Cutting heptacene into fragments: lower bounds in the Hubbard model

The molecule is C₃₀H₁₈, with the SMILES c1ccc2cc3cc4cc5cc6cc7ccccc7cc6cc5cc4cc3cc2c1. Its 30 carbons, numbered in that order, have one π orbital each, and the 36 bonds are 1–2–…–30, 1–30, 4–29, 6–27, 8–25, 10–23, 12–21 and 14–19. The Hamiltonian is H = −t Σ hᵢⱼ + U Σ nᵢ↑nᵢ↓, where hᵢⱼ = Σσ (c†ᵢσ cⱼσ + h.c.) hops along a bond. Here t = 1 and U = 2, so energies are in units of t.

We bound E₀, the lowest energy of this finite lattice model with 30 π electrons, using interacting pieces of at most six atoms.

Bounds are rounded outwards (lower ones down, upper ones up), unless marked “about”. Gaps and percentages come from the printed numbers.

From above, the best determinant found, which breaks spin symmetry with |n↑ − n↓| up to 0.40, gives −26.946 and a matrix-product state of bond dimension 300 gives E₀ ≤ −28.757, with a hopping energy of −39.8. For a lower bound, put xᵢ = nᵢ − 1 and qᵢ = xᵢ²/2. Since Σxᵢ = 0, the on-site terms equal 2Σqᵢ. If H is cut into pieces, E₀ is at least the sum of their lowest eigenvalues, each taken over all electron numbers N and spins S (Anderson's bound).

Start with the bonds. Each term is shared equally among those of the 36 pieces that contain it. Like pieces share a row.

piece | how many | N, S | energy ≥
−h₁₂ + q₁ + q₂ | 6 | 2, 0 | −1.5616
−h₃₄ + q₃ + (2/3)q₄ | 24 | 2, 0 | −1.6263
−h₄,₂₉ + (2/3)(q₄ + q₂₉) | 6 | 2, 0 | −1.6943

So E₀ ≥ −6×1.5616 − 24×1.6263 − 6×1.6943 = −58.5666.

The next table tunes the shares, then adds a free-electron piece that spans the whole graph (its minimum is −Σ|one-electron levels|), and then lets overlapping pieces trade terms Sᵢ·Sⱼ, xᵢxⱼ and longer hops that cancel in the sum.

pieces | how many | atoms in each | equal | tuned | free piece | trades | gap/hopping energy | seconds
bonds | 36 | 2 | −58.57 | −58.55 | −38.60 | −38.60 | 25% | 2.2
stars (an atom and its neighbours) | 30 | 3–4 | −36.13 | −32.91 | −32.71 | −32.55 | 9.5% | 3.0
connected triples | 54 | 3 | −40.08 | −38.09 | −34.58 | −34.51 | 14% | 6.3
hexagons | 7 | 6 | −35.26 | −35.25 | −33.14 | −32.79 | 10% | 8.9
connected sets of four | 90 | 4 | −40.16 | −32.79 | −32.58 | −31.53 | 7.0% | 31
bonds with all their neighbours | 36 | 4–6 | −35.96 | −32.11 | −31.98 | −30.21 | 3.7% | 58

For the bonds with all their neighbours, the three steps remove 53%, 2% and 25% of the equal shares' gap. The stars end above the hexagons, although the latter have up to six atoms. Without the free piece, the tuned bonds do worse than simply dropping U, which gives about −41.77.

Here is a whole certificate on the bonds with all their neighbours, with the shares from the column “free piece” rounded. 14 pieces are left with no terms. Copies are images under the symmetries of H. A piece's slack is its mean in the symmetry-averaged trial state less its bound.

piece | copies | N, S | energy ≥ | slack
−0.85h₁₂ − 0.55(h₁,₃₀ + h₂₃) + 1.9(q₁ + q₂) + 0.4(q₃ + q₃₀) | 2 | 4, 0 | −1.814 | 0.166
−0.3h₁,₃₀ − 0.4h₄,₂₉ − 0.6h₂₈,₂₉ − 0.8h₂₉,₃₀ + 0.1q₁ − 0.1q₄ + 0.65q₂₈ + 2.1q₂₉ + 1.6q₃₀ | 4 | 5, 1/2 | −1.696 | 0.199
−0.15h₄₅ − 0.6h₅₆ − 0.45h₆₇ − 0.3h₆,₂₇ + 1.25q₅ + 1.55q₆ + 0.35q₇ − 0.05q₂₇ | 4 | 5, 1/2 | −1.195 | 0.157
−0.15h₅₆ − 0.2h₆₇ − 0.1h₆,₂₇ − 0.05h₇₈ + 0.1q₅ + 0.55q₆ + 0.4q₇ − 0.05q₈ | 4 | 5, 1/2 | −0.405 | 0.054
−0.1h₆₇ − 0.45h₇₈ − 0.4h₈₉ − 0.25h₈,₂₅ − 0.05q₆ + 1.05q₇ + 1.2q₈ + 0.25q₉ | 4 | 5, 1/2 | −0.959 | 0.125
−0.3h₇₈ − 0.35h₈₉ − 0.15h₈,₂₅ − 0.05h₉,₁₀ + 0.2q₇ + 0.9q₈ + 0.75q₉ − 0.05q₁₀ | 4 | 5, 1/2 | −0.681 | 0.096
−0.15(h₁₂ + h₁,₃₀ + h₂₃ + h₁₅,₁₆ + h₁₆,₁₇ + h₁₇,₁₈) − 0.2(h₃₄ + h₄,₂₉ + h₆,₂₇ + h₇₈ + h₈₉ + h₈,₂₅ + h₉,₁₀ + h₁₀,₁₁ + h₁₀,₂₃ + h₁₂,₂₁ + h₁₄,₁₅ + h₁₄,₁₉ + h₁₈,₁₉ + h₂₂,₂₃ + h₂₃,₂₄ + h₂₄,₂₅ + h₂₅,₂₆ + h₂₉,₃₀) − 0.25(h₄₅ + h₅₆ + h₆₇ + h₁₁,₁₂ + h₁₂,₁₃ + h₁₃,₁₄ + h₁₉,₂₀ + h₂₀,₂₁ + h₂₁,₂₂ + h₂₆,₂₇ + h₂₇,₂₈ + h₂₈,₂₉) | 1 | free | −8.680 | 0.441

So E₀ ≥ −2×1.814 − 4×1.696 − 4×1.195 − 4×0.405 − 4×0.959 − 4×0.681 − 8.680 = −32.052. The slacks of all copies add up to 3.297, which is this certificate's gap up to rounding, and 24% of that lies in the piece on {1, 4, 28, 29, 30} and its images. The best entry in the table of all the cuts gives −30.21 ≤ E₀ ≤ −28.757.